Raising a lower bound with dressed operators: 5 electrons in 4 orbitals of CH₂=CHCH₂···Cl···N=CH₂ with Cl 2.01 Å from C2 and 2.42 Å from N

The reacting complex CH₂=CHCH₂···Cl···N=CH₂, with Cl 2.01 Å from C2 and 2.42 Å from N, in a straight line. We keep 5 electrons in 4 atom-centred combinations of ROHF/6-31G orbitals of the doublet, and freeze the other 50. They are 1 = sp(N), 2 = p(Cl→C2), 3 = sp(C2→Cl), 4 = p(N).

Let a_p and b_p remove an up and a down electron from orbital p, and E_pq = a_p†a_q + b_p†b_q. Then H = Σ h_pq E_pq + ½ Σ (pq|rs) (E_pq E_rs − δ_qr E_ps) is defined by these rounded integrals, with h_pq = h_qp and (pq|rs) = (qp|rs) = (rs|pq). Any others are set to zero. That can drop small repulsion integrals, apart from their mean field, which we add to h. With that and the rounding, this H is only a model of the active space. Energies are in millihartree.
h11 = −2352, h22 = −1581, h33 = −1176, h44 = −1944, h12 = 56, h13 = −10, h14 = 50, h23 = −222, h24 = −63, h34 = −9
(11|11) = 775, (11|22) = 222, (11|33) = 132, (11|44) = 622, (22|22) = 595, (22|33) = 350, (22|44) = 213, (33|33) = 683, (33|44) = 128, (44|44) = 647
(12|12) = 2, (14|14) = 94, (23|23) = 9
(11|12) = −7, (11|13) = −6, (11|14) = −6, (11|23) = −7, (11|24) = −4, (11|34) = 7, (22|12) = 14, (22|14) = −28, (22|23) = 11, (33|12) = 10, (33|13) = −4, (33|14) = −10, (33|23) = 3, (33|34) = 3, (44|12) = −7, (44|13) = −3, (44|14) = −9, (44|23) = −6, (44|24) = −5, (44|34) = 7
(14|23) = 2, (14|24) = −4

E₀ is the lowest energy of this finite-basis H for N↑ = 3 up and N↓ = 2 down electrons. Write u_p = a_p†a_p and d_p = b_p†b_p for the occupations. ⟨H⟩ is linear in the moments, the expectation values of normal-ordered products, which make up the reduced density matrices (RDMs). As H is real, we can take the state to be real, so that a product and its adjoint have the same moment. Minimizing ⟨H⟩ over all values of the moments that meet a chosen set of necessary conditions is a semidefinite program, and gives a lower bound (the variational 2-RDM method, or bootstrap).

The N-representability conditions that we impose are:
- Sum rules: ⟨(N↑ − 3)X⟩ = ⟨(N↓ − 2)X⟩ = 0, where X is 1, a_p†a_q or b_p†b_q.
- Box bounds: a product of occupations has a moment between 0 and 1, and any other moment is within ±0.5.
- ⟨A†A⟩ ≥ 0 for each single operator A that is a product of one or two creators or annihilators.
- The square O†O has ⟨O†O⟩ ≥ 0 for every real combination O of the operators in a chosen basis, so that their moment matrix ⟨A†B⟩ is positive semidefinite. It has a block for each way of changing N↑ and N↓: a†a (with b†b and 1), a†b, b†a, aa, ba, bb, a†a†, a†b†, b†b†, a, b, a† and b†. Complete blocks give the P (pair), Q (hole pair) and G (particle–hole) conditions.

This H is small enough to diagonalize, so we do that first. To make a trial state, we take the main kets of the exact lowest state, and optimize and round their amplitudes. This trial state, which we don't normalize, gives an upper bound. In its kets, pq creates the singlet pair a_p†b_q† + a_q†b_p†, pp creates a_p†b_p†, and a lone p creates a_p†.
ψ = 200|11 22 4⟩ + 197|11 23 4⟩ + 116|11 33 4⟩ − 35|11 22 3⟩ + 27|13 22 4⟩ − 22|11 44 2⟩ − 22|11 44 3⟩ + 19|11 33 2⟩ − 17|12 33 4⟩ − 12|11 24 3⟩ − 5|13 44 2⟩ + 5|33 44 1⟩ − 4|22 44 1⟩ − 2|14 33 2⟩ + 2|22 33 1⟩ + 2|22 33 4⟩ + 2|22 44 3⟩ − 2|33 44 2⟩
Its energy is U ≈ −6458.543, and its correlation energy, counted from the determinant of its most occupied natural orbitals, is 19.2. The orbitals hold 1.99, 1.20, 0.81 and 1.00 electrons. By the gap we mean U minus the lower bound, and by a gain or loss a rise or fall of the lower bound. We also solve with complete blocks beforehand, and use that bound and E₀ to judge our progress and decide when to stop.

We start with the operators that act only within orbitals {1, 4} or {2, 3}:
Complete blocks: a, b, a†, b†
Block a†a: 1, u1, a1†a4, u2, a2†a3, a3†a2, u3, a4†a1, u4, d1, b1†b4, d2, b2†b3, b3†b2, d3, b4†b1, d4
Block a†b: a1†b1, a1†b4, a2†b2, a2†b3, a3†b2, a3†b3, a4†b1, a4†b4
Block b†a: b1†a1, b1†a4, b2†a2, b2†a3, b3†a2, b3†a3, b4†a1, b4†a4
Block aa: a4a1, a3a2
Block ba: b1a1, b4a1, b2a2, b3a2, b2a3, b3a3, b1a4, b4a4
Block bb: b4b1, b3b2
Block a†a†: a1†a4†, a2†a3†
Block a†b†: a1†b1†, a1†b4†, a2†b2†, a2†b3†, a3†b2†, a3†b3†, a4†b1†, a4†b4†
Block b†b†: b1†b4†, b2†b3†
The bound is then −6665.6.

The solver's cost grows with the size of the moment matrix, so here we add dressed operators: fixed combinations of up to 6 terms, each of which takes only one row. To find candidates, we take the matrix that each block would have if it were complete, as 1 − θ times its value at the minimizer plus θ times its value in ψ. We search it for small submatrices with a negative eigenvalue, and round the lowest eigenvectors of the most promising. There are three ways to use each: imposing only its own square, adding it to the basis as one operator, so that it can mix with the others in its block, and adding each of its terms separately. Each way includes the one before. At each step we try each candidate as one operator, and keep the one that gains most. Afterwards we compare the three ways for the winner and a random sample of the others. Choices are made before rounding, and ties or very near ties are broken arbitrarily. Gains, losses and computed bounds follow from the rounded gaps, so a very small gain or loss shows as zero. Moments, matrix entries, weights and other diagnostics are each rounded from unrounded values, so they can disagree in the last digits, or show as zero when small. Numbers are computed in floating point unless they are called proved. Proved bounds are rounded outwards, and the windows between them come from the printed numbers, as do percentages. By the minimizer we mean the optimal moments, taken near their analytic centre if they aren't unique.

The dual solution is a certificate: it writes ⟨H⟩ as the bound plus nonnegative terms, such as weighted squares. A term's slack is its value in ψ, so the slacks add up to the gap and show where the bound, or ψ, falls short. In a tight certificate, an operator's square can therefore have a large weight only if the operator nearly annihilates ψ. A certificate's split into squares isn't unique, so squares that we quote in different places can come from different splits.

Step 1. The gap is 207.1. We try 36 candidates, and show 5.
Slack in each block or other part of the certificate, leaving out any that rounds to zero: box bounds 188, single operators 1, a†a 7, a†b† 3, b 4, a† 1, b† 3.
The off-diagonal moments that lower the minimizer's energy most, relative to ψ, are ⟨b2†b4⟩ = 0.19 (0.07 in ψ; coefficient −126 in ⟨H⟩, counting every term with this moment), ⟨u2b1†b2⟩ = −0.5 (−0.04 in ψ; coefficient 28 in ⟨H⟩), ⟨d2a1†a2⟩ = −0.5 (−0.04 in ψ; coefficient 28 in ⟨H⟩) and ⟨d3a1†a2⟩ = −0.5 (−0.01 in ψ; coefficient 20 in ⟨H⟩).
The minimizer has ⟨d1b3†b4⟩ = −0.36 (0.05 in ψ; coefficient 14 in ⟨H⟩) and ⟨d4b1†b2⟩ = 0.41 (0.00 in ψ; coefficient −6 in ⟨H⟩). For A = b1†b4†, B = b1†b3† and C = b2†b4†,
⟨A†A⟩ = 1 − ⟨d1⟩ − ⟨d4⟩ + ⟨d1d4⟩ = 0
⟨A†B⟩ = −⟨b3†b4⟩ + ⟨d1b3†b4⟩ = −0.5, ⟨B†B⟩ = 1 − ⟨d1⟩ − ⟨d3⟩ + ⟨d1d3⟩ = 0.01
⟨A†C⟩ = −⟨b1†b2⟩ + ⟨d4b1†b2⟩ = 0.5, ⟨B†C⟩ = ⟨b1†b3†b4b2⟩ = −0.01, ⟨C†C⟩ = 1 − ⟨d2⟩ − ⟨d4⟩ + ⟨d2d4⟩ = 0.34
So O = A + 0.8B − 0.5C has ⟨O†O⟩ = −1.2, against 0.05 in ψ.
θ | O | ⟨O†O⟩ | in ψ | gain from its square | as one operator | as separate terms
0 | a1†a2 − a4†a3 − d4 + 0.9 a4†a2 + 0.9 d2 − 0.8 d1 | −7.1 | 0.25 | 23.6 | 48.5 | 83.8
0.7 | a1†a2 + 0.9 a4†a2 − 0.9 d1 + 0.9 d2 − 0.8 a4†a3 + 0.8 d3 | −6.2 | 0.03 | 17.8 | 49.8 | 83.8
0.7 | a4†b4 + 0.7 a2†b4 − 0.7 a3†b4 | −1.4 | <0.01 | 8.1 | 9.7 | 40.0
0.7 | a3a2 + 0.9 a3a1 − 0.7 a2a1 + 0.3 a4a1 | −1.7 | 0.06 | 12.1 | 13.8 | 19.5
0 | b1†b4† + 0.8 b1†b3† − 0.5 b2†b4† | −1.2 | 0.05 | 10.4 | 12.3 | 23.2
We keep a1†a2 + 0.9 a4†a2 − 0.9 d1 + 0.9 d2 − 0.8 a4†a3 + 0.8 d3. The operator a4†a2 + 1.3 a1†a2 puts an electron into the combination of orbitals φ4 + 1.3φ1 (where φ_p is orbital p), which already holds 1.00 up electrons. So its square averages to only 0.00027 in ψ, against 0.012 for a4†a2 alone.

Step 2. The gap is 157.3. We try 34 candidates, and show 5.
Terms with most slack, taking at most one from each block: 42(0.5 + ⟨u2b1†b2⟩) has 19; 34(0.5 + ⟨u3b1†b2⟩) has 17.
The minimizer has ⟨d1a2†a4⟩ = −0.5 (0.07 in ψ; coefficient −8 in ⟨H⟩), ⟨u2⟩ = 0.58, ⟨u4⟩ = 0.96, ⟨u2d1⟩ = 0.57, ⟨u4d1⟩ = 0.93 and ⟨a2†a4⟩ = 0.14. For O = b1†a2 − b1†a4,
⟨O†O⟩ = [⟨u2⟩ − ⟨u2d1⟩] + [⟨u4⟩ − ⟨u4d1⟩] − 2[⟨a2†a4⟩ − ⟨d1a2†a4⟩] = 0.01 + 0.03 − 1.28 = −1.24, against 0.01 in ψ.
θ | O | ⟨O†O⟩ | in ψ | gain from its square | as one operator | as separate terms
0 | u2 + u3 + b1†b2 − 0.9 b3†b4 − 0.8 u1 + 0.8 b2†b1 | −6.4 | 0.30 | 23.7 | 60.5 | 75.8
0 | b1†a2 − b1†a4 | −1.2 | 0.01 | 1.5 | 36.2 | 36.2
0.7 | b4a1 − b4a2 + 0.9 b3a2 − 0.8 b2a1 + 0.8 b3a1 − 0.7 b2a2 | −4.3 | 0.04 | 6.7 | 9.2 | 27.9
0.7 | b4b2 − 0.8 b3b2 − 0.6 b4b1 | −1.3 | <0.01 | 11.0 | 16.8 | 16.8
0 | a1†a2† − a2†a3† | −0.020 | 0 | 0.1 | 0.3 | 0.3
We keep u2 + u3 + b1†b2 − 0.9 b3†b4 − 0.8 u1 + 0.8 b2†b1. Since b1†b2 puts an electron into the nearly full sp(N), it nearly annihilates ψ, and its square averages to only 0.0074 there.

Step 3. The gap is 96.8. We try 32 candidates, and show 6.
Slack by part: box bounds 71, a†a 10, a†b† 3, b 6, a† 3, b† 4.
Off the diagonal, the energy is lowered most by ⟨b2†b4⟩ = 0.21 (0.07 in ψ; coefficient −126 in ⟨H⟩), ⟨d2a1†a2⟩ = −0.5 (−0.04 in ψ; coefficient 28 in ⟨H⟩), ⟨d3a1†a2⟩ = −0.5 (−0.01 in ψ; coefficient 20 in ⟨H⟩) and ⟨a2†a4⟩ = 0.14 (0.07 in ψ; coefficient −126 in ⟨H⟩).
The minimizer has ⟨d1b3†b4⟩ = 0.25 (0.05 in ψ; coefficient 14 in ⟨H⟩), ⟨d1d3⟩ = 0.35, ⟨d1d4⟩ = 0.05, ⟨d3d4⟩ = 0.00, ⟨d3b1†b4⟩ = −0.02 and ⟨d4b1†b3⟩ = 0.05. For O = b4b1 − 0.5 b3b1 − 0.4 b4b3,
⟨O†O⟩ = ⟨d1d4⟩ + 0.25⟨d1d3⟩ + 0.16⟨d3d4⟩ − ⟨d1b3†b4⟩ − 0.8⟨d4b1†b3⟩ − 0.4⟨d3b1†b4⟩ = 0.050 + 0.088 + 0.000 − 0.250 − 0.040 + 0.008 = −0.144, against 0.054 in ψ.
θ | O | ⟨O†O⟩ | in ψ | gain from its square | as one operator | as separate terms
0 | a1†a2 − 0.9 d1 + 0.9 d2 + 0.8 a2†a1 − 0.8 a4†a2 + 0.8 d3 | −6.0 | 0.33 | 14.4 | 25.6 | 39.9
0.7 | a4†b4 + 0.7 a1†b2 + 0.7 a3†b4 | −1.3 | <0.01 | 3.7 | 8.7 | 26.6
0 | a1†b1 + 0.9 a2†b1 − 0.9 a2†b3 + 0.8 a1†b3 + 0.6 a3†b1 | −3.7 | 0.11 | 11.0 | 11.6 | 29.7
0 | b4b1 − 0.5 b3b1 − 0.4 b4b3 | −0.14 | 0.054 | 1.2 | 2.8 | 3.7
0.7 | b3b2 + b4b2 | −0.16 | 0.009 | 1.0 | 2.3 | 2.3
0 | b2†b3† + 0.6 b2†b4† | −0.13 | 0.082 | 2.1 | 3.3 | 3.3
We keep a1†a2 − 0.9 d1 + 0.9 d2 + 0.8 a2†a1 − 0.8 a4†a2 + 0.8 d3. Since a1†a2 puts an electron into the nearly full sp(N), it nearly annihilates ψ, and its square averages to only 0.0070 there.

Step 4. The gap is 71.2. We try 31 candidates, and show 6.
Slack by part: box bounds 46, a†a 11, a†b† 3, b 6, a† 2, b† 3.
Off the diagonal, the energy is lowered most by ⟨b2†b4⟩ = 0.21 (0.07 in ψ; coefficient −126 in ⟨H⟩), ⟨a2†a4⟩ = 0.14 (0.07 in ψ; coefficient −126 in ⟨H⟩) and ⟨u3b1†b2⟩ = −0.32 (−0.01 in ψ; coefficient 20 in ⟨H⟩).
The minimizer has ⟨a1†b2†b4a4⟩ = 0.5 (0.00 in ψ; coefficient −8 in ⟨H⟩), ⟨a1†b4†b2a4⟩ = 0.5 (0.00 in ψ; coefficient −8 in ⟨H⟩), ⟨u1⟩ = 0.99, ⟨u4⟩ = 0.95, ⟨d4⟩ = 0.08, ⟨u1u4⟩ = 0.94 and ⟨d2d4⟩ = 0.03. For O = b2†b4 − 0.7 a1†a4 − 0.7 a4†a1,
⟨O†O⟩ = [⟨d4⟩ − ⟨d2d4⟩] + 0.49[⟨u4⟩ − ⟨u1u4⟩] + 0.49[⟨u1⟩ − ⟨u1u4⟩] − 1.4⟨a1†b4†b2a4⟩ − 1.4⟨a1†b2†b4a4⟩ = 0.05 + 0.00 + 0.02 − 0.70 − 0.70 = −1.33, against 0.01 in ψ.
θ | O | ⟨O†O⟩ | in ψ | gain from its square | as one operator | as separate terms
0 | b2†b4 − 0.7 a1†a4 − 0.7 a4†a1 | −1.3 | 0.01 | 7.5 | 19.1 | 19.1
0 | a4†a3 − b1†b4 + 0.9 a3†a4 − 0.9 d4 + 0.8 a2†a4 + 0.7 d3 | −5.9 | 0.22 | 4.5 | 9.0 | 17.2
0.7 | a4†b4 + 0.7 a1†b2 + 0.7 a3†b4 | −1.3 | <0.01 | 2.4 | 6.9 | 18.4
0 | a4†b4 + 0.9 a1†b2 − 0.9 a3†b2 + 0.8 a3†b4 + 0.7 a4†b2 | −3.9 | 0.16 | 4.5 | 8.0 | 31.2
0.7 | b3b2 + b4b2 | −0.16 | 0.009 | 0.9 | 2.1 | 2.1
0.7 | b1†b3† − b1†b4† | −0.16 | 0.009 | 0.9 | 2.1 | 2.1
We keep b2†b4 − 0.7 a1†a4 − 0.7 a4†a1.

Step 5. The gap is 52.1. We try 34 candidates, and show 5.
Slack by part: box bounds 30, a†a 14, a†b† 2, b 4, a† 2.
The minimizer has ⟨d4a3†a4⟩ = 0.5 (0.00 in ψ; coefficient 14 in ⟨H⟩), ⟨a3†b1†b4a4⟩ = 0.5 (0.00 in ψ; coefficient 0 in ⟨H⟩), ⟨u3⟩ = 0.48, ⟨d4⟩ = 0.07, ⟨u3u4⟩ = 0.45 and ⟨d1d4⟩ = 0.05. For O = a4†a3 − 0.7 b1†b4 − 0.7 d4,
⟨O†O⟩ = [⟨u3⟩ − ⟨u3u4⟩] + 0.49[⟨d4⟩ − ⟨d1d4⟩] + 0.49⟨d4⟩ − 1.4⟨a3†b1†b4a4⟩ − 1.4⟨d4a3†a4⟩ = 0.03 + 0.01 + 0.03 − 0.70 − 0.70 = −1.33, against 0.02 in ψ.
θ | O | ⟨O†O⟩ | in ψ | gain from its square | as one operator | as separate terms
0.7 | a4†a3 − b1†b4 − 0.9 d4 + 0.8 a2†a4 + 0.8 a3†a4 + 0.5 d3 | −5.4 | 0.12 | 4.7 | 9.5 | 18.6
0 | a4†a3 − 0.7 b1†b4 − 0.7 d4 | −1.3 | 0.02 | 2.4 | 10.7 | 10.7
0 | a1†b2 − 0.8 a3†b2 | −0.63 | 0.25 | 2.7 | 7.2 | 7.2
0.7 | b3b2 − 0.5 b4b1 + 0.2 b2b1 | −0.032 | 0.0014 | 1.3 | 1.4 | 1.4
0 | a1†a3† − a1†a4† | −0.030 | 0 | 0.6 | 0.9 | 0.9
We keep a4†a3 − 0.7 b1†b4 − 0.7 d4.

Step 6. The gap is 41.4. We try 32 candidates, and show 5.
Terms with most slack: the square of d3 + 0.76 u3 + 0.64 d2 − 1.19 + … with weight 353 has 6; the square of b2 − 0.99 b3 − 0.87 b4 + 0.22 b1 with weight 64 has 3.5; 6.0(0.5 + ⟨u2b1†b3⟩) has 3.2.
The minimizer has ⟨u3b3†b4⟩ = −0.5 (0.02 in ψ; coefficient 6 in ⟨H⟩), ⟨d3⟩ = 0.35, ⟨d4⟩ = 0.07, ⟨u3d3⟩ = 0.09, ⟨u3d4⟩ = 0.06 and ⟨b3†b4⟩ = 0.12. For O = a3†b4 − 0.8 a3†b3,
⟨O†O⟩ = [⟨d4⟩ − ⟨u3d4⟩] + 0.64[⟨d3⟩ − ⟨u3d3⟩] − 1.6[⟨b3†b4⟩ − ⟨u3b3†b4⟩] = 0.01 + 0.17 − 0.99 = −0.81, against 0.13 in ψ.
θ | O | ⟨O†O⟩ | in ψ | gain from its square | as one operator | as separate terms
0 | b3†b4 + 0.9 u3 + 0.8 b4†b3 − 0.5 u1 + 0.5 u2 − 0.5 u4 | −3.2 | 0.36 | 5.5 | 8.3 | 15.7
0 | a3†b4 − 0.8 a3†b3 | −0.81 | 0.13 | 2.0 | 3.5 | 3.5
0.7 | a1†b3 + 0.8 a1†b4 − 0.8 a3†b4 + 0.7 a3†b3 + 0.5 a1†b1 | −2.7 | 0.07 | 1.9 | 2.1 | 8.6
0.7 | b1†a1 + b1†a3 | −0.77 | 0.011 | 2.3 | 5.8 | 5.8
0.7 | b3a3 + b4a3 + 0.8 b4a1 − 0.6 b3a1 − 0.4 b2a2 | −2.5 | 0.10 | 1.9 | 2.8 | 6.2
We keep b3†b4 + 0.9 u3 + 0.8 b4†b3 − 0.5 u1 + 0.5 u2 − 0.5 u4.

Step 7. The gap is 33.1. We try 31 candidates, and show 6.
Off the diagonal, the energy is lowered most by ⟨b2†b4⟩ = 0.18 (0.07 in ψ; coefficient −126 in ⟨H⟩), ⟨a2†a4⟩ = 0.13 (0.07 in ψ; coefficient −126 in ⟨H⟩), ⟨d1a1†a3⟩ = 0.5 (0.06 in ψ; coefficient −12 in ⟨H⟩) and ⟨u1b1†b3⟩ = 0.5 (0.07 in ψ; coefficient −12 in ⟨H⟩).
The minimizer has ⟨d1b2†b4⟩ = 0.185 (0.07 in ψ; coefficient −8 in ⟨H⟩), ⟨d2b1†b3⟩ = 0.086 (0.065 in ψ; coefficient 0 in ⟨H⟩), ⟨d1d2⟩ = 0.59, ⟨d1d4⟩ = 0.062, ⟨d2d3⟩ = 0.002 and ⟨b1†b4†b3b2⟩ = −0.011. For O = b3b2 − 0.6 b4b1 + 0.3 b2b1,
⟨O†O⟩ = ⟨d2d3⟩ + 0.36⟨d1d4⟩ + 0.09⟨d1d2⟩ − 1.2⟨b1†b4†b3b2⟩ − 0.6⟨d2b1†b3⟩ − 0.36⟨d1b2†b4⟩ = 0.002 + 0.022 + 0.053 + 0.013 − 0.052 − 0.067 = −0.029, against 0.010 in ψ.
θ | O | ⟨O†O⟩ | in ψ | gain from its square | as one operator | as separate terms
0 | a1†a3 + 0.8 d2 + 0.7 a3†a1 − 0.6 d1 − 0.5 d3 | −2.5 | 0.71 | 3.7 | 7.9 | 14.1
0 | a1†b1 + 0.8 a1†b3 + 0.6 a3†b3 + 0.5 a3†b1 + 0.5 a4†b2 | −2.0 | 0.21 | 4.2 | 5.1 | 11.2
0.7 | b1†a1 + 0.9 b1†a3 + 0.3 b3†a1 + 0.3 b3†a3 + 0.2 b2†a4 | −1.4 | 0.06 | 4.4 | 4.5 | 8.9
0 | b3b2 − 0.6 b4b1 + 0.3 b2b1 | −0.029 | 0.010 | 0.6 | 0.9 | 0.9
0.7 | b3b2 + 0.1 b2b1 | −0.0093 | 0.00048 | 0.8 | 0.9 | 0.9
0.7 | a1†b2† − a4†b1† | −0.91 | 0.002 | 0.3 | 6.6 | 6.6
We keep a1†a3 + 0.8 d2 + 0.7 a3†a1 − 0.6 d1 − 0.5 d3.

Step 8. The gap is 25.24. We try 28 candidates, and show 5.
Terms with most slack: the square of d3 + 0.95 u3 + 0.72 d2 − 1.66 + … with weight 212 has 7; 6.0(0.5 + ⟨u2b1†b3⟩) has 3.2; 6.0(0.5 − ⟨u1b1†b3⟩) has 2.6.
The minimizer has ⟨u2b1†b3⟩ = −0.5 (0.04 in ψ; coefficient 0 in ⟨H⟩), ⟨u2⟩ = 0.58, ⟨d1⟩ = 0.98, ⟨d3⟩ = 0.35, ⟨u2d1⟩ = 0.57, ⟨u2d3⟩ = 0.26 and ⟨b1†b3⟩ = 0.11. For O = a2†b1† + 0.8 a2†b3†,
⟨O†O⟩ = [1 − ⟨u2⟩ − ⟨d1⟩ + ⟨u2d1⟩] + 0.64[1 − ⟨u2⟩ − ⟨d3⟩ + ⟨u2d3⟩] + 1.6[⟨u2b1†b3⟩ − ⟨b1†b3⟩] = 0.01 + 0.21 − 0.98 = −0.76, against 0.16 in ψ.
θ | O | ⟨O†O⟩ | in ψ | gain from its square | as one operator | as separate terms
0 | b1†b3 + 0.7 u2 − 0.6 u1 | −1.1 | 0.14 | 5.03 | 7.67 | 7.67
0 | a2†b3 − 0.8 a2†b1 | −0.63 | 0.32 | 2.45 | 4.84 | 4.84
0.7 | b3a3 − 0.7 b1a3 − 0.4 b4a1 + 0.4 b1a2 − 0.3 b2a3 | −0.61 | 0.050 | 0.26 | 0.61 | 3.95
0 | a2†b1† + 0.8 a2†b3† | −0.76 | 0.16 | 3.12 | 5.03 | 5.03
0.7 | a1†b1† − a1†b3† | −0.76 | 0.006 | 2.25 | 3.22 | 3.22
We keep b1†b3 + 0.7 u2 − 0.6 u1.

Step 9. The gap is 17.57. We try 27 candidates, and show 6.
Slack by part: a†a 16.1, a†b 0.1, ba 0.2, bb 0.1, a†b† 1.0, b†b† 0.1.
Terms with most slack: the square of d3 + 0.96 u3 + 0.69 u2 − 1.66 + … with weight 186 has 7.1.
Off the diagonal, the energy is lowered most by ⟨b2†b4⟩ = 0.17 (0.07 in ψ; coefficient −126 in ⟨H⟩), ⟨a2†a4⟩ = 0.12 (0.07 in ψ; coefficient −126 in ⟨H⟩), ⟨a1†a2⟩ = −0.087 (−0.054 in ψ; coefficient 112 in ⟨H⟩) and ⟨b1†b2⟩ = −0.085 (−0.053 in ψ; coefficient 112 in ⟨H⟩).
The minimizer has ⟨d3b1†b2⟩ = −0.064 (−0.052 in ψ; coefficient 20 in ⟨H⟩), ⟨d1d3⟩ = 0.34 (0.38 in ψ) and ⟨d2d3⟩ = 0.0062. For O = b3b2 + 0.2 b3b1,
⟨O†O⟩ = ⟨d2d3⟩ + 0.04⟨d1d3⟩ + 0.4⟨d3b1†b2⟩ = 0.0062 + 0.0136 − 0.0256 = −0.0058, against 0.0014 in ψ.
θ | O | ⟨O†O⟩ | in ψ | gain from its square | as one operator | as separate terms
0 | b4a1 + 0.7 b1a3 − 0.5 b1a2 − 0.4 b2a1 + 0.3 b1a4 | −0.27 | 0.12 | 0.31 | 0.67 | 2.60
0.7 | b4a1 + 0.5 b1a3 − 0.4 b1a2 − 0.2 b2a1 | −0.13 | 0.021 | 0.21 | 0.55 | 2.60
0 | b3b2 + 0.2 b3b1 | −0.0058 | 0.0014 | 1.03 | 1.49 | 1.49
0 | a1†b2† − a4†b1† | −0.74 | 0.002 | 0.20 | 2.09 | 2.09
0 | a4†b4† − 0.2 a3†b4† | −0.027 | 0.0032 | 3.54 | 9.55 | 9.55
0.7 | b1†b4† − 0.15 b2†b4† | −0.0054 | 0.00005 | 1.43 | 1.49 | 1.49
We keep a4†b4† − 0.2 a3†b4†. To see why a4†b4† and a3†b4† go together, note that a4†b4†|11 22 3⟩ = −a3†b4†|11 22 4⟩. These kets have amplitudes −35 and 200 in ψ, so they cancel in a4†b4† − 0.17 a3†b4†. Its square averages to 0.0015 in ψ, against 0.011 for a4†b4† alone.

Step 10. The gap is 8.02. We try 26 candidates, and show 5.
Off the diagonal, the energy is lowered most by ⟨b2†b4⟩ = 0.11 (0.07 in ψ; coefficient −126 in ⟨H⟩), ⟨b1†b2⟩ = −0.09 (−0.05 in ψ; coefficient 112 in ⟨H⟩), ⟨a2†a4⟩ = 0.099 (0.070 in ψ; coefficient −126 in ⟨H⟩) and ⟨a1†a2⟩ = −0.074 (−0.054 in ψ; coefficient 112 in ⟨H⟩).
The minimizer has ⟨d4b1†b2⟩ = −0.027 (−0.001 in ψ; coefficient −6 in ⟨H⟩), ⟨d1d4⟩ = 0.024 and ⟨d2d4⟩ = 0.009. For O = b4b2 + 0.8 b4b1,
⟨O†O⟩ = ⟨d2d4⟩ + 0.64⟨d1d4⟩ + 1.6⟨d4b1†b2⟩ = 0.0090 + 0.0154 − 0.0432 = −0.0188, against 0.0044 in ψ.
θ | O | ⟨O†O⟩ | in ψ | gain from its square | as one operator | as separate terms
0 | b1†b2 − 0.7 a1†a4 + 0.7 a4†a1 | −0.80 | 0.017 | 0.17 | 3.48 | 3.48
0.7 | a1†a4 − b1†b2 | −0.59 | 0.015 | 0.18 | 3.48 | 3.48
0 | b1†b2 − 0.7 a1†a4 + 0.7 a4†a1 − 0.7 b2†b1 − 0.4 a2†a3 + 0.4 a3†a2 | −1.9 | 0.36 | 0.29 | 3.00 | 4.70
0 | a4†b3 − 0.8 a4†b4 | −0.058 | 0.0007 | 1.35 | 1.70 | 1.70
0 | b4b2 + 0.8 b4b1 | −0.019 | 0.0044 | 0.62 | 1.27 | 1.27
We keep b1†b2 − 0.7 a1†a4 + 0.7 a4†a1.

Step 11. The gap is 4.54. We try 27 candidates, and show 5.
Slack by part: a†a 3.74, a†b 0.02, ba 0.16, a†b† 0.62.
Off the diagonal, the energy is lowered most by ⟨b2†b4⟩ = 0.101 (0.070 in ψ; coefficient −126 in ⟨H⟩), ⟨a2†a4⟩ = 0.092 (0.070 in ψ; coefficient −126 in ⟨H⟩) and ⟨a1†a2⟩ = −0.065 (−0.054 in ψ; coefficient 112 in ⟨H⟩).
The minimizer has ⟨b3†b4⟩ = 0.066 (0.052 in ψ; coefficient −18 in ⟨H⟩), ⟨u4b3†b4⟩ = 0.038 (0.050 in ψ; coefficient 14 in ⟨H⟩), ⟨d3⟩ = 0.375 (0.383 in ψ), ⟨d4⟩ = 0.025, ⟨u4d3⟩ = 0.372 and ⟨u4d4⟩ = 0.013. For O = a4†b3 − 0.9 a4†b4,
⟨O†O⟩ = [⟨d3⟩ − ⟨u4d3⟩] + 0.81[⟨d4⟩ − ⟨u4d4⟩] − 1.8[⟨b3†b4⟩ − ⟨u4b3†b4⟩] = 0.003 + 0.010 − 0.050 = −0.037, against 0.0006 in ψ.
θ | O | ⟨O†O⟩ | in ψ | gain from its square | as one operator | as separate terms
0 | a4†b3 − 0.9 a4†b4 | −0.037 | 0.0006 | 0.62 | 0.90 | 0.90
0 | a3†b4 + 0.9 a1†b4 | −0.034 | 0.0025 | 0.74 | 1.39 | 1.39
0 | b3a3 − 0.9 b4a3 + 0.7 b4a2 + 0.6 b4a1 − 0.6 b3a2 | −0.086 | 0.0083 | 0.86 | 1.49 | 1.53
0 | b3b2 + 0.6 b4b2 + 0.16 b3b1 | −0.0027 | 0.00008 | 0.09 | 0.09 | 0.11
0.7 | b1†b4† − 0.6 b1†b3† − 0.15 b2†b4† | −0.0027 | 0.00002 | 0.09 | 0.09 | 0.11
We keep b3a3 − 0.9 b4a3 + 0.7 b4a2 + 0.6 b4a1 − 0.6 b3a2. The operator b3a2 − 1.2 b3a3 takes an electron from the antibonding combination of p(Cl→C2) and sp(C2→Cl), φ2 − 1.2φ3, which holds only 0.04 up electrons. So its square averages to only 0.034 in ψ, against 0.29 for b3a2 alone.

Step 12. The gap is 3.05. We try 25 candidates, and show 6.
Slack by part: a†a 1.96, a†b 0.03, ba 0.38, a†b† 0.68.
Off the diagonal, the energy is lowered most by ⟨b2†b4⟩ = 0.089 (0.070 in ψ; coefficient −126 in ⟨H⟩), ⟨a2†a4⟩ = 0.088 (0.070 in ψ; coefficient −126 in ⟨H⟩), ⟨d2b1†b4⟩ = 0.021 (0.005 in ψ; coefficient −56 in ⟨H⟩) and ⟨a1†a2⟩ = −0.061 (−0.054 in ψ; coefficient 112 in ⟨H⟩).
The minimizer has ⟨a2†b4†b1a4⟩ = 0.06 (0.00 in ψ; coefficient −8 in ⟨H⟩). For A = a4†b1†, B = a2†b4† and C = a3†b4†,
⟨A†A⟩ = 1 − ⟨u4⟩ − ⟨d1⟩ + ⟨u4d1⟩ = 0.00
⟨A†B⟩ = ⟨a2†b4†b1a4⟩ = 0.063, ⟨B†B⟩ = 1 − ⟨u2⟩ − ⟨d4⟩ + ⟨u2d4⟩ = 0.41
⟨A†C⟩ = ⟨a3†b4†b1a4⟩ = 0.01, ⟨B†C⟩ = −⟨a2†a3⟩ + ⟨d4a2†a3⟩ = −0.46, ⟨C†C⟩ = 1 − ⟨u3⟩ − ⟨d4⟩ + ⟨u3d4⟩ = 0.55
So O = A − 0.7B − 0.5C has ⟨O†O⟩ = −0.082, against 0.017 in ψ.
θ | O | ⟨O†O⟩ | in ψ | gain from its square | as one operator | as separate terms
0 | b1†b4 − 0.7 a2†a4 − 0.5 a3†a4 | −0.072 | 0.018 | 0.19 | 0.64 | 1.28
0.7 | b1†a2 + 0.16 b4†a3 − 0.14 b2†a2 − 0.14 b4†a2 + 0.04 b4†a4 | −0.0044 | 0.0010 | 0.12 | 0.20 | 0.21
0 | a1†a2† − a2†a3† | −0.0030 | 0 | 0.05 | 0.18 | 0.18
0 | a4†b1† − 0.7 a2†b4† − 0.5 a3†b4† | −0.082 | 0.017 | 0.22 | 1.49 | 1.49
0 | a4†b4† + 0.2 a2†b4† | −0.0034 | 0.00047 | 0.25 | 1.49 | 1.49
0.7 | b1†b4† − 0.6 b1†b3† − 0.15 b2†b4† | −0.0034 | 0.00002 | 0.13 | 0.13 | 0.26
We keep a4†b1† − 0.7 a2†b4† − 0.5 a3†b4†. The operator a3†b4† + 1.2 a2†b4† puts an electron into the bonding combination of sp(C2→Cl) and p(Cl→C2), φ3 + 1.2φ2, which already holds 0.98 up electrons. So its square averages to only 0.042 in ψ, against 0.57 for a3†b4† alone.

Step 13. The gap is 1.556. We try 33 candidates, and show 6.
Terms with most slack: the square of d3 + 0.79 d2 − 0.3 u4 − 0.41 + … with weight 473 has 0.42; the square of a4†b4† − 0.87 a2†b2† − 0.59 a1†b4† + 0.46 a3†b3† + … with weight 113 has 0.23.
The minimizer has ⟨d4a2†a4⟩ = 0.0094 (0.002 in ψ; coefficient −10 in ⟨H⟩), ⟨u2d4⟩ = 0.011 (0.005 in ψ), ⟨d4⟩ = 0.0155 and ⟨u4d4⟩ = 0.011. For O = a2†b4 + a4†b4,
⟨O†O⟩ = [⟨d4⟩ − ⟨u2d4⟩] + [⟨d4⟩ − ⟨u4d4⟩] − 2⟨d4a2†a4⟩ = 0.0045 + 0.0045 − 0.0188 = −0.0098, against 0.00077 in ψ.
θ | O | ⟨O†O⟩ | in ψ | gain from its square | as one operator | as separate terms
0.7 | a1†b3 − 0.65 a2†b2 − 0.6 a3†b2 | −0.011 | 0.0002 | 0.002 | 0.082 | 0.082
0 | a2†b4 + a4†b4 | −0.010 | 0.0008 | 0.355 | 0.629 | 0.629
0 | a1†b4 − 0.7 a2†b4 | −0.0036 | 0.00081 | 0.184 | 0.629 | 0.629
0.7 | b4a4 − 0.9 b4a2 − 0.4 b4a1 + 0.1 b2a2 − 0.1 b2a4 + 0.05 b3a1 | −0.0080 | 0.00070 | 0.192 | 0.260 | 0.302
0.7 | b4a4 − 0.8 b4a2 + 0.1 b2a2 − 0.1 b2a4 | −0.0046 | 0.00064 | 0.084 | 0.191 | 0.211
0 | a1†a3† + a2†a3† | −0.0015 | 0 | 0.053 | 0.054 | 0.054
We keep a2†b4 + a4†b4.

Step 14. The gap is 0.927. We try 28 candidates, and show 5.
Slack by part: a†a 0.56, a†b 0.06, ba 0.14, a†b† 0.17.
Off the diagonal, the energy is lowered most by ⟨b2†b4⟩ = 0.075 (0.070 in ψ; coefficient −126 in ⟨H⟩), ⟨d2b1†b4⟩ = 0.016 (0.005 in ψ; coefficient −56 in ⟨H⟩) and ⟨a2†a4⟩ = 0.074 (0.070 in ψ; coefficient −126 in ⟨H⟩).
The minimizer has ⟨d3b1†b2⟩ = −0.0538 (−0.0523 in ψ; coefficient 20 in ⟨H⟩), ⟨d2d3⟩ = 0.00703 (0.00729 in ψ) and ⟨d1d3⟩ = 0.374. For O = b3b2 + 0.14 b3b1,
⟨O†O⟩ = ⟨d2d3⟩ + 0.0196⟨d1d3⟩ + 0.28⟨d3b1†b2⟩ = 0.00703 + 0.00733 − 0.01506 = −0.00070, against 0.000010 in ψ.
θ | O | ⟨O†O⟩ | in ψ | gain from its square | as one operator | as separate terms
0 | a4†b3 − 0.8 a1†b3 − 0.6 a1†b4 + 0.6 a2†b2 + 0.4 a3†b3 | −0.020 | 0.0032 | 0.010 | 0.130 | 0.208
0 | a4†b3 − 0.7 a1†b4 + 0.2 a2†b2 | −0.0073 | 0.0027 | 0.017 | 0.093 | 0.093
0 | b3b2 + 0.4 b4b2 − 0.2 b4b3 + 0.1 b3b1 + 0.04 b2b1 | −0.0013 | 0.00007 | 0.076 | 0.084 | 0.181
0 | b3b2 + 0.14 b3b1 | −0.00070 | 0.000010 | 0.145 | 0.149 | 0.149
0.7 | b1†b4† − 0.4 b1†b3† − 0.2 b1†b2† − 0.15 b2†b4† | −0.0013 | 0.00001 | 0.065 | 0.073 | 0.164
We keep b3b2 + 0.14 b3b1. Note that b3b2|13 22 4⟩ = −b3b1|11 23 4⟩. These kets have amplitudes 27 and 197 in ψ, so they cancel in b3b2 + 0.14 b3b1. Its square averages to 0.000010 in ψ, against 0.0073 for b3b2 alone.

Step 15. The gap is 0.778. We try 28 candidates, and show 6.
Terms with most slack: the square of d3 + 0.52 b2†b3 − 0.4 u2 + 0.29 u3 + … with weight 210 has 0.18; the square of b3a3 − 0.57 b3a2 + 0.39 b2a2 − 0.38 b2a3 + … with weight 209 has 0.14.
The minimizer has ⟨u4a1†a3⟩ = 0.065 (0.061 in ψ; coefficient −6 in ⟨H⟩) and ⟨u1a2†a4⟩ = 0.0729 (0.0698 in ψ; coefficient −8 in ⟨H⟩). For A = a1†a2†, B = a3†a4†, C = a1†a4† and D = a2†a3†,
⟨A†A⟩ = 1 − ⟨u1⟩ − ⟨u2⟩ + ⟨u1u2⟩ = 0
⟨A†B⟩ = ⟨a1†a2†a4a3⟩ = −0.00019, ⟨B†B⟩ = 1 − ⟨u3⟩ − ⟨u4⟩ + ⟨u3u4⟩ = 0
⟨A†C⟩ = −⟨a2†a4⟩ + ⟨u1a2†a4⟩ = 0.00018, ⟨B†C⟩ = −⟨a1†a3⟩ + ⟨u4a1†a3⟩ = 0.00030, ⟨C†C⟩ = 1 − ⟨u1⟩ − ⟨u4⟩ + ⟨u1u4⟩ = 0
⟨A†D⟩ = ⟨a1†a3⟩ − ⟨u2a1†a3⟩ = 0.00030, ⟨B†D⟩ = ⟨a2†a4⟩ − ⟨u3a2†a4⟩ = 0.00018, ⟨C†D⟩ = ⟨a1†a4†a3a2⟩ = 0, ⟨D†D⟩ = 1 − ⟨u2⟩ − ⟨u3⟩ + ⟨u2u3⟩ = 0
So O = A + B − 0.8C − 0.8D has ⟨O†O⟩ = −0.0019, against 0 in ψ.
θ | O | ⟨O†O⟩ | in ψ | gain from its square | as one operator | as separate terms
0 | a1†b4 + 0.7 a3†b4 | −0.0025 | 0.00095 | 0.027 | 0.133 | 0.133
0.7 | a4†b3 − 0.8 a1†b3 − 0.8 a1†b4 − 0.7 a4†b4 + 0.1 a2†b2 | −0.021 | 0.0004 | 0.055 | 0.111 | 0.167
0 | a4†b3 − 0.9 a1†b4 − 0.1 a3†b3 | −0.011 | 0.0002 | 0.035 | 0.089 | 0.089
0 | b1†a3 + 0.5 b3†a3 + 0.4 b2†a2 + 0.06 b3†a4 − 0.05 b3†a1 | −0.0017 | 0.0021 | 0.009 | 0.030 | 0.035
0 | b3b2 + 0.7 b4b2 − 0.5 b4b1 + 0.1 b2b1 + 0.1 b3b1 | −0.0011 | 0.00021 | 0.016 | 0.021 | 0.028
0 | a1†a2† + a3†a4† − 0.8 a1†a4† − 0.8 a2†a3† | −0.0019 | 0 | 0.003 | 0.004 | 0.008
We keep a1†b4 + 0.7 a3†b4.

Step 16. The gap is 0.645. We try 29 candidates, and show 6.
Slack by part: a†a 0.34, a†b 0.04, ba 0.12, bb 0.01, a†b† 0.14.
For A = a4†b1† and B = a1†b2†,
⟨A†A⟩ = 1 − ⟨u4⟩ − ⟨d1⟩ + ⟨u4d1⟩ = 0.0000
⟨A†B⟩ = ⟨a1†b2†b1a4⟩ = −0.0012, ⟨B†B⟩ = 1 − ⟨u1⟩ − ⟨d2⟩ + ⟨u1d2⟩ = 0.0017
So O = A + 0.5B has ⟨O†O⟩ = −0.00078, against 0.00029 in ψ.
θ | O | ⟨O†O⟩ | in ψ | gain from its square | as one operator | as separate terms
0.7 | b1†a3 − 0.5 b1†a2 + 0.2 b2†a2 + 0.2 b3†a3 − 0.03 b2†a4 | −0.0020 | 0.00031 | 0.033 | 0.062 | 0.070
0 | a1†b2† − 0.7 a3†b3† − 0.6 a3†b2† − 0.1 a3†b4† | −0.011 | 0.0007 | 0.001 | 0.085 | 0.085
0.7 | a1†b2† − 0.6 a3†b3† − 0.5 a3†b2† + 0.1 a2†b4† | −0.010 | 0.0007 | 0.001 | 0.085 | 0.085
0 | a4†b1† + 0.5 a1†b2† | −0.00078 | 0.00029 | 0.015 | 0.085 | 0.085
0 | b2†b3† − 0.7 b1†b4† − 0.2 b3†b4† | −0.00067 | 0.00075 | 0.018 | 0.020 | 0.020
0.7 | b1†b4† − 0.5 b1†b3† − 0.15 b2†b4† | −0.00030 | 0.000020 | 0.003 | 0.005 | 0.008
We keep a1†b2† − 0.7 a3†b3† − 0.6 a3†b2† − 0.1 a3†b4†. The operator a3†b2† + 0.8 a3†b3† puts an electron into the bonding combination of p(Cl→C2) and sp(C2→Cl), φ2 + 0.8φ3, which already holds 0.97 down electrons. So its square averages to only 0.016 in ψ, against 0.28 for a3†b2† alone.

Step 17. The gap is 0.560. We try 31 candidates, and show 5.
Terms with most slack: the square of d3 + 0.57 u3 + 0.47 b2†b3 + 0.45 a2†a3 + … with weight 191 has 0.17; the square of b3a3 − 0.57 b3a2 − 0.41 b2a3 + 0.4 b2a2 + … with weight 166 has 0.10; the square of a1†b4† + 0.98 a2†b2† − 0.84 a3†b3† − 0.78 a4†b4† + … with weight 77 has 0.05.
The minimizer has ⟨u3b1†b3⟩ = 0.0329 (0.027 in ψ; coefficient −8 in ⟨H⟩), ⟨u3d3⟩ = 0.10163 (0.1021 in ψ), ⟨u3d1⟩ = 0.429, ⟨u3d2⟩ = 0.3276, ⟨u3b1†b2⟩ = −0.0162 and ⟨u3b2†b3⟩ = 0.17907. For O = b3a3 − 0.55 b2a3 − 0.1 b1a3,
⟨O†O⟩ = ⟨u3d3⟩ + 0.3025⟨u3d2⟩ + 0.01⟨u3d1⟩ − 1.1⟨u3b2†b3⟩ − 0.2⟨u3b1†b3⟩ + 0.11⟨u3b1†b2⟩ = 0.10163 + 0.09910 + 0.00429 − 0.19698 − 0.00658 − 0.00178 = −0.00032, against 0.00024 in ψ.
θ | O | ⟨O†O⟩ | in ψ | gain from its square | as one operator | as separate terms
0 | a4†b3 − 0.9 a1†b4 − 0.5 a1†b3 − 0.5 a4†b4 + 0.2 a2†b3 | −0.012 | 0.0001 | 0.050 | 0.088 | 0.111
0 | b3a3 − 0.55 b2a3 − 0.1 b1a3 | −0.00032 | 0.00024 | 0.006 | 0.053 | 0.053
0 | b3a3 − 0.5 b2a3 − 0.21 b3a2 + 0.16 b2a2 − 0.07 b1a3 | −0.00049 | 0.00032 | 0.021 | 0.053 | 0.053
0 | b3b2 + 0.7 b4b2 − 0.4 b4b3 + 0.1 b3b1 + 0.07 b2b1 | −0.0011 | 0.00044 | 0.017 | 0.028 | 0.050
0 | b2†b3† − 0.5 b1†b4† − 0.17 b3†b4† | −0.00052 | 0.00056 | 0.014 | 0.014 | 0.014
We keep a4†b3 − 0.9 a1†b4 − 0.5 a1†b3 − 0.5 a4†b4 + 0.2 a2†b3. Note that a4†b3|11 33 2⟩ = −a2†b3|11 33 4⟩. These kets have amplitudes 19 and 116 in ψ, so they cancel in a4†b3 + 0.16 a2†b3. Its square averages to 0.000015 in ψ, against 0.0026 for a4†b3 alone.

Step 18. The gap is 0.472. We try 26 candidates, and show 6.
θ | O | ⟨O†O⟩ | in ψ | gain from its square | as one operator | as separate terms
0 | a1†a3 − 0.23 b2†b3 + 0.14 d2 − 0.1 u2 − 0.1 b1†b3 + 0.04 a2†a3 | −0.00038 | 0.00059 | 0.001 | 0.036 | 0.036
0.7 | b1†a3 + 0.6 b2†a3 − 0.5 b1†a2 + 0.35 b3†a3 + 0.06 b4†a3 | −0.0014 | 0.00034 | 0.010 | 0.019 | 0.020
0 | b3a3 − 0.55 b2a3 − 0.13 b1a3 + 0.03 b1a2 + 0.01 b1a1 − 0.01 b1a4 | −0.00033 | 0.00023 | 0.008 | 0.042 | 0.045
0.7 | b3b2 + 0.5 b4b2 − 0.3 b4b3 + 0.16 b3b1 | −0.00028 | 0.000013 | 0.004 | 0.009 | 0.013
0 | a1†a2† − a3†a4† + 0.6 a1†a3† + 0.6 a2†a4† | −0.0010 | 0 | 0.005 | 0.006 | 0.009
0.7 | b1†b4† − 0.5 b1†b3† − 0.3 b1†b2† − 0.16 b2†b4† | −0.00028 | 0.000013 | 0.004 | 0.007 | 0.013
We keep b3a3 − 0.55 b2a3 − 0.13 b1a3 + 0.03 b1a2 + 0.01 b1a1 − 0.01 b1a4. The operator b1a2 − 1.2 b1a3 takes an electron from the antibonding combination of p(Cl→C2) and sp(C2→Cl), φ2 − 1.2φ3, which holds only 0.04 up electrons. So its square averages to only 0.089 in ψ, against 0.58 for b1a2 alone.

With 18 dressed operators, the bound is −6458.973 and the gap is 0.430. We stop here to keep the program small. The operators' squares alone would leave a gap of 117.9, and their separate terms (24 new operators) would leave 0.271.
For comparison, a greedy search with up to 18 plain operators picks these, with the gap after each: a2†a1 → 152.4; b2†b1 → 100.1; b2†b4 → 76.0; a4†a2 → 49.7; a4†a3 → 37.2; b3†b4 → 25.66; b1†b3 → 17.57; a1†a3 → 9.99; a2†b4† → 3.90; b4†b2 → 1.843; a2†a4 → 0.991; b1†b2 → 0.533; a1†a2 → 0.333; b4†b3 → 0.268; b3†b1 → 0.187; a3†a4 → 0.158; a3†a1 → 0.131; a4†b2† → 0.118.

Completing every block, which gives all of P, Q and G, would leave a gap of 0.039. Adding the T1 and T2 conditions as well, ⟨O†O + OO†⟩ ≥ 0 for every cubic O, would leave 0.030.

The sum-of-squares certificate for the conditions that we chose, rounded to rational numbers and verified in exact arithmetic, proves E₀ ≥ −6458.973. These are some of its main squares:
weight | operator | slack
211 | d3 − 0.68 u4 − 0.64 u2 + 0.42 + … | 0.073
205 | a3†b2† + 0.5 a2†b2† + 0.39 a3†b3† − 0.28 a2†b3† + … | 0.006
183 | a2†b2† + 0.47 a2†b3† − 0.2 a4†b1† + 0.14 a4†b4† + … | 0.018
162 | u3 − 0.83 d2 + 0.65 u4 − 0.9 + … | 0.087
155 | b3a3 − 0.55 b2a3 − 0.34 b3a2 + 0.33 b2a2 + … | 0.045
106 | a2†b3† + 0.89 a3†b3† + 0.24 a1†b2† − 0.14 a3†b2† + … | 0.007

With the trial state, we have proved −6458.973 ≤ E₀ ≤ −6458.543, a window of 0.430, or 2.2% of ψ's correlation energy. Our earlier diagonalization gave E₀ ≈ −6458.573, so the lower bound is off by 0.400 and the upper by 0.030.